Casimir inequalities for a spin-½ Heisenberg strip with three sites, one triangle and one square per cell

Each cell n ∈ ℤ has spins aₙ, bₙ and cₙ of length ½ (ħ = 1), and

H = Σₙ [aₙ·bₙ + aₙ·cₙ + cₙ·aₙ₊₁ + aₙ·aₙ₊₁ + bₙ·bₙ₊₁].

Bound the ground-state energy per cell, e, in exact rationals by adding angular momenta.

Bounds and percentage ranges are rounded outwards (lower ends down, upper ends up), but a fraction's decimal after ≈ is rounded to the nearest. The gap and percentages come from the printed bounds.

Averaged over n, let x = ⟨aₙ·bₙ⟩, y = ⟨aₙ·cₙ + cₙ·aₙ₊₁⟩/2, z = ⟨aₙ·aₙ₊₁⟩ and u = ⟨bₙ·bₙ₊₁⟩, so that e = x + 2y + z + u. A block here is two groups of spins, with one coupling inside each and one between them. The pairs in a group of total length A add up to [A(A + 1) − Σs(s + 1)]/2, and groups of lengths A ≥ B have a scalar product in [−B(A + 1), AB]. A block's lowest level, averaged over its images under the lattice's symmetries, is a linear inequality on the means, and a linear program combines these.

Single bonds give x ≥ −3/4, y ≥ −3/4, z ≥ −3/4 and u ≥ −3/4, so e ≥ −3/4 − 3/2 − 3/4 − 3/4 = −15/4 = −3.75.

Blocks of three spins:
- b₂·(b₁ + a₂) ≥ −½×(1 + 1), so x + u ≥ −1 (the last optimum had −3/2).
- (a₁ + c₁ + a₂)² ≥ 3/4 (spin ½ or more) puts its three pairs' sum at or above (3/4 − 3×3/4)/2, so 2y + z ≥ −3/4 (was −9/4).
Then e = (x + u) + (2y + z) ≥ −1 − 3/4 = −7/4 = −1.75. An optimal point is x = −1/2, y = −1/8, z = −1/2, u = −1/2. Such blocks of four, five or six gain nothing in x, y, z and u alone.

Bring in the uncoupled p = ⟨bₙ·cₙ + cₙ·bₙ₊₁⟩/2 and q = ⟨aₙ·bₙ₊₁ + bₙ·aₙ₊₁⟩/2, which must cancel in the end:
- (a₁ + b₁ + c₁ + a₂ + b₂)² ≥ 3/4 (spin ½ or more) puts its ten pairs' sum at or above (3/4 − 5×3/4)/2, so 2x + 2y + z + u + 2p + 2q ≥ −3/2.
- With b₁ + c₁ + a₂ of length ½ or 3/2, 3 a₁·(b₁ + c₁ + a₂) + b₁·c₁ + b₁·a₂ + c₁·a₂ is at least −9/4 − 3/4 = −3 or −15/4 + 3/4 = −3, so 3x + 4y + 3z + p + q ≥ −3.
- b₂·(b₁ + a₂ + b₃) ≥ −½×(3/2 + 1), so x + 2u ≥ −5/4 (was −3/2).
- With c₁ + a₂ of length 0 or 1, −2 b₁·(c₁ + a₂) + c₁·a₂ is at least 0 − 3/4 = −3/4 or −1 + 1/4 = −3/4, so y − 2p − 2q ≥ −3/4.
Then e = (1/7)(2x + 2y + z + u + 2p + 2q) + (2/21)(3x + 4y + 3z + p + q) + (3/7)(x + 2u) + (4/7)(2y + z) + (4/21)(y − 2p − 2q) ≥ −3/14 − 2/7 − 15/28 − 3/7 − 1/7 = −45/28 ≈ −1.6071. An optimal point is x = −13/28, y = −5/28, z = −11/28, u = −11/28, p = 5/56, q = 11/56.

All two-group blocks of up to six among seven consecutive spins (ordered a₁, b₁, c₁, a₂, …), with 13 unknowns, give e ≥ −407/260 ≈ −1.5654 from 10 inequalities, a separate certificate that is not printed. The uncoupled p and q were picked with hindsight, by trying subsets of the means in this program's certificate.

From above, take products of blocks in which two groups at full length are coupled to their least total spin. The projection theorem gives the moments, and a bond between blocks has their product. Periods of 1, 2 and 3 cells were searched.
- Single spins, repeated every two cells: point a₁, b₂, c₂ up and b₁, c₁, a₂ down. Then x = −1/4, y = (2×1/4 − 2×1/4)/4 = 0, z = −1/4 and u = −1/4, so e ≤ −3/4 = −0.75.
- Pairs, repeated every two cells: couple b₁ with b₂ to a singlet, so that ⟨b₁·b₂⟩ = −3/4; likewise c₁ with a₂; likewise c₂ with a₃. Then x = 0, y = (−2×3/4 + 2×0)/4 = −3/8, z = 0 and u = (−3/4 + 0)/2 = −3/8, so e ≤ −9/8 = −1.125.
- Up to five spins: nothing lower was found.

Numerically, locally translation-invariant density matrices on 11 spins certify e ≥ −1.369 (1 s for the best cluster tried), and a matrix-product state of bond dimension 32 certifies e ≤ −1.329 (3 s). The gap between the rational bounds −407/260 (from all two-group blocks) and −9/8 is 0.440, about 33% of |e| ≈ 1.329. By the numerical bounds, the rational lower bound's own error is 44 to 54% of that gap.

The matrix-product state has x = −0.336, y = −0.247, z = −0.144, u = −0.355, p = 0.042 and q = 0.145 (uncertified). Its excess over −45/28 is the sum of each inequality's slack times its multiplier:

inequality | slack | multiplier | product
2x + 2y + z + u + 2p + 2q ≥ −3/2 | 0.209 | 1/7 | 0.030
3x + 4y + 3z + p + q ≥ −3 | 0.759 | 2/21 | 0.072
x + 2u ≥ −5/4 | 0.204 | 3/7 | 0.087
2y + z ≥ −3/4 | 0.112 | 4/7 | 0.064
y − 2p − 2q ≥ −3/4 | 0.129 | 4/21 | 0.025

These products, from the rounded means, add up to 0.278.

With coupling J on the u bonds, e = x + 2y + z + Ju. Keep to coupled pairs. Other blocks then matter too:
- b₂·(b₁ + b₃) ≥ −½×(1 + 1), so u ≥ −1/2.

J | optimal x, y, z, u | e ≥
0 to 2 | −3/4, −1/4, −1/4, −1/4 | −3/2 − (1/4)J
2 to 4 | −1/4, −1/8, −1/2, −1/2 | −1 − (1/2)J